A particle on a triangle with a tail with three leads

A particle hops with amplitude −1 along the bonds 1–2, 1–3, 2–3, 3–4, and along semi-infinite chains: one at site 1, one at site 2 and one at site 3. The graph's sites have energies ε, and the chains' sites 0. Is the bottom of the spectrum, E₀, a bound state below the band edge −2?
  (a) ε = (0, 1, 0, 1)
  (b) ε = (2, 1, 1, 1)
  (c) ε = (−1, 0, 0, −1)
  (d) ε = (0, 0, 0, 0)

Bounds are rounded outwards (lower ones down, upper ones up). Percentages come from the rounded numbers as printed.

(a) No hopping is positive, so for any positive ψ, H minus the ratios Hψ/ψ is a sum of squares. The least ratio is therefore a lower bound, even if ψ is not normalizable. Let ψ change by a factor x with each step out along a chain, where the ratio is then −x − 1/x. With x = 6/11 and ψ = (27, 20, 30, 9), Hψ on the graph is
  −20 − 30 − 162/11 = −712/11, 20 − 27 − 30 − 120/11 = −527/11, −27 − 20 − 9 − 180/11 = −796/11, 9 − 30 = −21
The least ratio is −398/165 there and −157/66 outside, so E₀ ≥ −398/165 ≥ −2.4122.

For an upper bound, take x = 1/2 and ψ = (8, 6, 9, 3). A chain at site i has the amplitudes ψᵢx, ψᵢx², …, which add ψᵢ²x²/(1 − x²) to the squared norm and −2ψᵢ²x/(1 − x²) to the energy. Over the chains Σψᵢ² = 181, so ⟨H⟩ = [−2(48 + 72 + 54 + 27) + 36 + 9 − 181·(4/3)]/[190 + 181·(1/3)] = −1795/751 ≤ −2.3901. As that is below −2, the particle binds.

Hence −2.4122 ≤ E₀ ≤ −2.3901, a gap of 5.7% of the trial state's binding energy (2.3901 − 2 = 0.3901). Numerically (uncertified) E₀ ≈ −2.3946, so the lower bound has 80% of the slack.

(b) With x = 1 and ψ = (2, 3, 3, 1), Hψ is
  4 − 3 − 3 − 2 = −4, 3 − 2 − 3 − 3 = −5, 3 − 2 − 3 − 1 − 3 = −6, 1 − 3 = −2
The least ratio is −2 there and −2 outside, so E₀ ≥ −2. So nothing binds below the band. Long waves on a chain approach −2, so E₀ = −2.

(c) With x = 2/5 and ψ = (25, 18, 21, 11), Hψ is
  −25 − 18 − 21 − 10 = −74, −25 − 21 − 36/5 = −266/5, −25 − 18 − 11 − 42/5 = −312/5, −11 − 21 = −32
The least ratio is −104/35 there and −29/10 outside, so E₀ ≥ −104/35 ≥ −2.9715.

For an upper bound, take x = 2/5 and ψ = (7, 5, 6, 3). Over the chains Σψᵢ² = 110, so ⟨H⟩ = [−2(35 + 42 + 30 + 18) − 49 − 9 − 110·(20/21)]/[119 + 110·(4/21)] = −8668/2939 ≤ −2.9493. As that is below −2, the particle binds.

Hence −2.9715 ≤ E₀ ≤ −2.9493, a gap of 2.3% of the trial state's binding energy (2.9493 − 2 = 0.9493). Numerically E₀ ≈ −2.9499, so the lower bound has 97% of the slack.

(d) With x = 1/2 and ψ = (20, 20, 23, 9), Hψ is
  −20 − 23 − 10 = −53, −20 − 23 − 10 = −53, −20 − 20 − 9 − 23/2 = −121/2, −23
The least ratio is −53/20 there and −5/2 outside, so E₀ ≥ −2.65.

For an upper bound, take x = 1/2 and ψ = (7, 7, 8, 3). Over the chains Σψᵢ² = 162, so ⟨H⟩ = [−2(49 + 56 + 56 + 24) − 162·(4/3)]/[171 + 162·(1/3)] = −586/225 ≤ −2.6044. As that is below −2, the particle binds.

Hence −2.65 ≤ E₀ ≤ −2.6044, a gap of 7.5% of the trial state's binding energy (2.6044 − 2 = 0.6044). Numerically E₀ ≈ −2.6067, so the lower bound has 95% of the slack.